A wire network of nine cells at flux 1/8 per square

· 1 · ·
2 3 4 5
2 6 7 ·
8 6 9 ·

Equal digits mark the unit squares of one cell, and thin wires follow the cells' outlines. With f = 1/8 flux quanta per square, bound the lowest eigenvalue λ of (−i d/ds − a)², where a is the vector potential along a wire and junctions are Kirchhoff. In a superconductor, λ sets the Little–Parks shift of Tc.

Bounds are rounded outwards (lower ones down, upper ones up). Percentages come from the printed bounds.

From the picture's lower left corner, the junctions are at A(1, 3), B(2, 3), C(3, 3), D(1, 2), E(2, 2), F(3, 2), G(0, 1), H(1, 1), I(2, 1), J(3, 1), K(1, 0), L(2, 0). A ring of length P whose flux is δ from an integer costs at least (2πδ/P)². Share out each wire's kinetic energy among rings:

cells enclosed | wires | P | flux | level | share | share×level ≥
1 | AB AB′ | 4 | 1/8 | π²/256 | 7/12 | 0.0224
5 | CF CF′ | 4 | 1/8 | π²/256 | 7/12 | 0.0224
7 | EF EI FJ IJ | 4 | 1/8 | π²/256 | 1/12 | 0.0032
8 | GH GK HK | 4 | 1/8 | π²/256 | 1/4 | 0.0096
9 | IJ IL JL | 4 | 1/8 | π²/256 | 5/12 | 0.0160
2, 6 | AD AG DE EI GH HK IL KL | 10 | 1/2 | π²/100 | 1/6 | 0.0164
2, 8 | AD AG DH GK HK | 8 | 3/8 | 9π²/1024 | 1/4 | 0.0216
1, 2, 3 | AB′ AG BE DE DH GH | 10 | 1/2 | π²/100 | 1/12 | 0.0082
1, 3, 4 | AB′ AD BC CF DE EF | 8 | 3/8 | 9π²/1024 | 1/6 | 0.0144
2, 3, 4 | AB AG BC CF DE DH EF GH | 10 | 1/2 | π²/100 | 1/6 | 0.0164
3, 6, 7 | AB AD BE DH EF FJ HK IJ IL KL | 10 | 1/2 | π²/100 | 1/12 | 0.0082
3, 6, 8 | AB AD BE DH EI GH GK IL KL | 10 | 1/2 | π²/100 | 1/6 | 0.0164
4, 5, 7 | BC BE CF′ EI FJ IJ | 8 | 3/8 | 9π²/1024 | 1/6 | 0.0144
6, 7, 9 | DE DH EF FJ HK JL KL | 8 | 1/2 | π²/64 | 1/12 | 0.0128
6, 8, 9 | DE DH EI GH GK IJ JL KL | 10 | 1/2 | π²/100 | 1/6 | 0.0164
1, 3, 4, 5 | AB′ AD BC CF′ DE EF | 10 | 1/2 | π²/100 | 1/12 | 0.0082
1, 3, 4, 7 | AB′ AD BC CF DE EI FJ IJ | 10 | 1/2 | π²/100 | 1/12 | 0.0082
4, 5, 7, 9 | BC BE CF′ EI FJ IL JL | 10 | 1/2 | π²/100 | 1/6 | 0.0164

No wire's shares may exceed 1 in all, and each wire collects share×level from every ring through it. The phase θ is for later.

wire | cells beside it | ℓ | θ = 2πf∫x dy | share used | cost per probability
AB | 1, 3 | 1 | 0 | 1 | 0.0224 + 0.0164 + 0.0082 + 0.0164 = 0.0634
AB′ | 1 | 3 | −π/4 | 1 | 0.0224 + 0.0082 + 0.0144 + 0.0082 + 0.0082 = 0.0614
AD | 2, 3 | 1 | −π/4 | 1 | 0.0164 + 0.0216 + 0.0144 + 0.0082 + 0.0164 + 0.0082 + 0.0082 = 0.0934
AG | 2 | 3 | 0 | 2/3 | 0.0164 + 0.0216 + 0.0082 + 0.0164 = 0.0626
BC | 4 | 1 | 0 | 5/6 | 0.0144 + 0.0164 + 0.0144 + 0.0082 + 0.0082 + 0.0164 = 0.0780
BE | 3, 4 | 1 | −π/2 | 2/3 | 0.0082 + 0.0082 + 0.0164 + 0.0144 + 0.0164 = 0.0636
CF | 4, 5 | 1 | −3π/4 | 1 | 0.0224 + 0.0144 + 0.0164 + 0.0082 = 0.0614
CF′ | 5 | 3 | −π | 1 | 0.0224 + 0.0144 + 0.0082 + 0.0164 = 0.0614
DE | 3, 6 | 1 | 0 | 1 | 0.0164 + 0.0082 + 0.0144 + 0.0164 + 0.0128 + 0.0164 + 0.0082 + 0.0082 = 0.1010
DH | 2, 6 | 1 | −π/4 | 1 | 0.0216 + 0.0082 + 0.0164 + 0.0082 + 0.0164 + 0.0128 + 0.0164 = 0.1000
EF | 4, 7 | 1 | 0 | 2/3 | 0.0032 + 0.0144 + 0.0164 + 0.0082 + 0.0128 + 0.0082 = 0.0632
EI | 6, 7 | 1 | −π/2 | 1 | 0.0032 + 0.0164 + 0.0164 + 0.0144 + 0.0164 + 0.0082 + 0.0164 = 0.0914
FJ | 7 | 1 | −3π/4 | 2/3 | 0.0032 + 0.0082 + 0.0144 + 0.0128 + 0.0082 + 0.0164 = 0.0632
GH | 2, 8 | 1 | 0 | 1 | 0.0096 + 0.0164 + 0.0082 + 0.0164 + 0.0164 + 0.0164 = 0.0834
GK | 8 | 2 | 0 | 5/6 | 0.0096 + 0.0216 + 0.0164 + 0.0164 = 0.0640
HK | 6, 8 | 1 | −π/4 | 5/6 | 0.0096 + 0.0164 + 0.0216 + 0.0082 + 0.0128 = 0.0686
IJ | 7, 9 | 1 | 0 | 1 | 0.0032 + 0.0160 + 0.0082 + 0.0144 + 0.0164 + 0.0082 = 0.0664
IL | 6, 9 | 1 | −π/2 | 1 | 0.0160 + 0.0164 + 0.0082 + 0.0164 + 0.0164 = 0.0734
JL | 9 | 2 | −3π/4 | 5/6 | 0.0160 + 0.0128 + 0.0164 + 0.0164 = 0.0616
KL | 6 | 1 | 0 | 2/3 | 0.0164 + 0.0082 + 0.0164 + 0.0128 + 0.0164 = 0.0702

The cheapest wire bounds the whole, so λ ≥ 0.0614, set by AB′, CF and CF′. From above, London's trial state has constant modulus. If its phase winds (0, 0, 0, 0, 0, 1, 0, 0, 0) times around the cells, its loop currents 2πj obey Kirchhoff's equations, with lengths as resistances and winding − flux as the source:

4j₁ − j₃ = −1/8
6j₂ − j₃ − j₆ − j₈ = −1/4
−j₁ − j₂ + 4j₃ − j₄ − j₆ = −1/8
−j₃ + 4j₄ − j₅ − j₇ = −1/8
−j₄ + 4j₅ = −1/8
−j₂ − j₃ + 6j₆ − j₇ − j₈ − j₉ = 1 − 1/4
−j₄ − j₆ + 4j₇ − j₉ = −1/8
−j₂ − j₆ + 4j₈ = −1/8
−j₆ − j₇ + 4j₉ = −1/8

Thus j ≈ (−0.040592, −0.032385, −0.037366, −0.057409, −0.045602, 0.105921, −0.021669, −0.012866, −0.010187), and Σj×(right side) ≈ 0.1157. Times 4π², over the total length 28, this gives λ ≤ 0.1632. The windings (0, 0, 0, 0, 0, 0, 0, 0, 0) give the next-lowest value, 0.1959.

Solving on each wire gives an exact count. The levels below k² number Σ⌊kℓ/π⌋ plus the negative pivots of the Hermitian matrix with diagonal Σ cot kℓ and off-diagonals −Σexp(iθ)/sin kℓ.

Here every kℓ is below π, so only the pivots count.

k | pivots, A to L | count
0.3573 | 6.45, 6.40, 4.62, 6.22, 7.15, 3.71, 3.84, 4.12, 6.07, 2.06, 2.42, 0.0023 | 0
0.3574 | 6.44, 6.39, 4.62, 6.21, 7.15, 3.70, 3.84, 4.12, 6.06, 2.05, 2.42, −0.0047 | 1

The count gives 0.127663 ≤ λ ≤ 0.127735. The rings reach 48% of that upper bound, and London's exceeds it by 28%.

The three methods at this and other fields:

flux f | rings' bound, best shares | λ | London's bound | windings
1/20 | 0.0170 | 0.0307 to 0.0308 | 0.0314 | (0, 0, 0, 0, 0, 0, 0, 0, 0)
1/10 | 0.0497 | 0.107 to 0.108 | 0.126 | (0, 0, 0, 0, 0, 0, 0, 0, 0)
1/8 | 0.0657 | 0.127663 to 0.127735 | 0.164 | (0, 0, 0, 0, 0, 1, 0, 0, 0)
1/5 | 0.0870 | 0.223 to 0.224 | 0.251 | (0, 0, 0, 0, 0, 1, 0, 0, 0)
3/10 | 0.115 | 0.257 to 0.258 | 0.340 | (0, 1, 0, 1, 0, 1, 0, 0, 0)
2/5 | 0.0631 | 0.285 to 0.286 | 0.456 | (0, 1, 0, 1, 0, 1, 0, 0, 1)
1/2 | 0.126 | 0.308 to 0.309 | 0.474 | (0, 1, 1, 0, 1, 1, 1, 0, 0)